Intermediate Hamiltonians for a charge with two screening lengths in two dimensions

In the continuum in two dimensions, H = −½∇² + V(r) in atomic units, with V(r) = −(4e^(−r) + 10e^(−10r))/r. Bound the lowest level E with |m| = 1, by splitting off a solvable Coulomb Hamiltonian H₀ and projecting the rest on N functions. Errors, in brackets, are relative to the binding energy.

Bounds are rounded outwards (lower ones down, upper ones up), and the Sturmians' κ and Z in the safe direction. Errors come from the printed numbers.

Write H = H₀ + W with W > 0. By Cauchy–Schwarz, W ≥ Σ|i⟩(B⁻¹)ᵢⱼ⟨j| for any N functions, where Bᵢⱼ = ⟨i|1/W|j⟩. Bazley takes H₀'s lowest eigenstates, so the levels are bounded below by those of an N×N matrix, but capped at the first level of H₀ that is left out. Ritz's upper bound uses ⟨i|W|j⟩ in place of B⁻¹. Integrals and eigenvalues are enclosed in interval arithmetic, and errors are measured from the middle of a validated node count's interval. The tables give that matrix's lowest eigenvalue, the cap, and the resulting bounds.

For |m| = 1, −2.1933 < E < −2.1932. The base potential −14/r leaves W = 2(7 − 2e^(−r) − 5e^(−10r))/r. H₀'s levels begin −392/9, −15.68 and −8, and its first two reduced radial functions are r^(3/2) e^(−28r/3) and (1 − 56r/15)r^(3/2) e^(−28r/5). In the first, ⟨1/W⟩ ≈ 0.0226330, whose inverse 44.1833 replaces ⟨W⟩ ≈ 48.6494. For N = 2, with normalized functions, B ≈ [[0.0226330, −0.00567054], [−0.00567054, 0.0539575]] and B⁻¹ ≈ [[45.3781, 4.76891], [4.76891, 19.0343]].
N | matrix's lowest | cap | lower | Ritz
1 | 0.628 | −15.68 | −15.7 (616%) | 5.10 (333%)
2 | −2.2416 | −8 | −8.00 (265%) | −2.05 (6.5%)
3 | −2.2734 | −392/81 | −4.84 (121%) | −2.106 (4.0%)
4 | −2.2737 | −392/121 | −3.24 (48%) | −2.111 (3.8%)
6 | −2.2737 | −392/225 | −2.274 (3.7%) | −2.114 (3.6%)
The cap sets the lower bound on E at N = 1, 2, 3 and 4.

Bound Coulomb states are not complete, but the Sturmians Sₙ, which are r^(3/2) e^(−κr) times Laguerre polynomials orthonormal in the weight 1/r, are. With a base −Z/r, they make H₀ + ½κ² diagonal, with entries κ(n + 1.5) − Z for n = 0, 1, …. Projecting W on Sₙ/r then proves E ≥ −½κ² if that diagonal plus B⁻¹ is positive, and no omitted entry is negative. Any Z ≥ 14 keeps W positive, and Z is taken about as large as the omitted entries allow. The Ritz column uses its own κ, at which −½κ² is its result. For N = 1, κ = 5.6 and Z = 14 give the entries −5.6 and 0, and B⁻¹ ≈ 8.76521 lifts the first to 3.2. For N = 2, κ = 4 and Z = 14 give the entries −8, −4 and 0. Then B ≈ [[0.101531, 0.0175526], [0.0175526, 0.103188]], and the sum [[2.14762, −1.72614], [−1.72614, 5.98467]] has determinant 9.9.
N | κ | Z | lower | Sturmian Ritz | time
1 | 5.6 | 14 | −15.7 (616%) | none found | 0.1 s
2 | 4 | 14 | −8.00 (265%) | −0.87 (60%) | 0.3 s
3 | 3.12 | 14 | −4.87 (122%) | −1.39 (37%) | 0.5 s
4 | 2.55 | 14 | −3.26 (49%) | −1.67 (24%) | 0.6 s
6 | 2.15 | 16.1 | −2.32 (5.8%) | −1.96 (11%) | 0.8 s
From below, these Sturmians don't beat the best result with six bound states.